Barta's bound for the Heisenberg model on a 15-site fragment of the body-centred cubic lattice

For 15 spins 1/2, H = Σ Sᵢ·Sⱼ over 25 bonds: 1–3, 2–3, 2–4, 3–5, 3–6, 3–7, 4–6, 4–7, 4–8, 5–9, 6–9, 6–10, 6–11, 7–9, 7–11, 8–10, 8–11, 8–12, 9–13, 10–13, 10–14, 11–13, 12–14, 13–15, 14–15. Bound the lowest energy E with total Sᶻ = 1/2, and the step from E to the lowest energy with Sᶻ = 3/2.

Bounds are rounded outwards (lower ones down, upper ones up) unless marked “about”. Errors and the step's range come from the printed bounds.

Rotating the sublattice {3,4,9,10,11,12,15} by π about z (Marshall) makes every exchange element −1/2, so E ≥ min Hψ/ψ for any ψ > 0 on the 6435 configurations with 7 spins down. By Lieb–Mattis the ground state has spin (8 − 7)/2 = 1/2, so E is its energy. If a counts antiparallel bonds, ψ = 1 has Hψ/ψ = 6.25 − a. As a is at most 25 and averages 25×2×7×8/(15×14) = 40/3, −18.75 ≤ E ≤ −7.083.

Take ψ = tᵃ with t = 1.24. Exchanging an antiparallel bond's spins adds −½t^(the change in a) to the diagonal energy. The worst configuration at 11 of the 21 values of a:
a | configurations | down spins of the worst | Hψ/ψ
25 | 1 | {3,4,9,10,11,12,15} | −6.25 − ½(2t⁻³ + 5t⁻⁴ + 3t⁻⁵ + 9t⁻⁶ + 5t⁻⁷ + t⁻⁸) ≥ −10.226
23 | 2 | {1,2,6,7,8,13,14} | −5.25 − ½(t⁻² + 3t⁻³ + 5t⁻⁴ + 3t⁻⁵ + 8t⁻⁶ + 3t⁻⁷) ≥ −9.365
21 | 17 | {2,3,6,7,8,13,14} | −4.25 − ½(t³ + t² + 2t⁻² + 3t⁻³ + 5t⁻⁴ + 4t⁻⁵ + 5t⁻⁶) ≥ −9.837
19 | 60 | {3,4,5,6,8,13,14} | −3.25 − ½(t² + t + 3 + 3t⁻¹ + 2t⁻² + 3t⁻³ + 4t⁻⁴ + t⁻⁵ + t⁻⁶) ≥ −9.940
17 | 255 | {1,4,6,8,9,13,14} | −2.25 − ½(6t² + t⁻¹ + 4t⁻² + 3t⁻³ + 2t⁻⁴ + t⁻⁵) ≥ −9.948
15 | 764 | {2,3,7,9,10,12,13} | −1.25 − ½(5t² + t + 5 + 4t⁻¹) ≥ −9.827
13 | 1222 | {3,4,5,6,8,10,14} | −0.25 − ½(t⁶ + 2t³ + 3t² + 2t + 3 + 2t⁻¹) ≥ −9.828
11 | 664 | {1,7,8,9,11,12,13} | 0.75 − ½(t⁵ + 3t³ + 7t²) ≥ −8.958
9 | 168 | {4,6,8,9,10,11,13} | 1.75 − ½(t⁸ + t⁵ + 2t⁴ + 3t² + 2) ≥ −8.182
7 | 14 | {1,2,3,5,12,14,15} | 2.75 − ½(t⁶ + 2t⁵ + 4t⁴) ≥ −6.728
5 | 1 | {8,10…15} | 3.75 − ½(2t⁶ + t⁵ + t⁴ + t³) ≥ −3.487
The other values of a give at least −10.155, so E ≥ −10.226.

For comparison, H is the sum of the stars of 2, 4 and 5 bonds around {3,4,9,10,11,12,15}, with the minima −(2 + 2)/4, −(4 + 2)/4 and −(5 + 2)/4, so E ≥ −2×1 − 4×1.5 − 1.75 = −9.75.

The eigenvector certifies −8.93248 ≤ E ≤ −8.93247. Barta's and Rayleigh's bounds, each optimized, with parameters counted after symmetry and errors relative to that upper end:
  tᵃ (1 parameter): −10.173 (14%) and −8.586 (3.9%)
  a factor per bond and site (26 parameters, 0.2 s): −9.727 (8.9%) and −8.768 (1.8%)
  + pairs at distance 2 (50 parameters, 0.8 s): −9.510 (6.5%) and −8.840 (1.0%)
  + all pairs (64 parameters, 2 s): −9.333 (4.5%) and −8.869 (0.71%)
Rayleigh's best t is about 1.300, and at its unrounded value Barta's bound is about −11.0.

With 6 spins down, such functions give [−8.93, −8.464]. So by them alone the step lies between −8.93 + 8.869 = −0.061 and −8.464 + 9.333 = 0.869, which doesn't even show its sign. That sector's eigenvector certifies [−8.50864, −8.50863], and the two eigenvectors narrow the difference to [0.42383, 0.42385].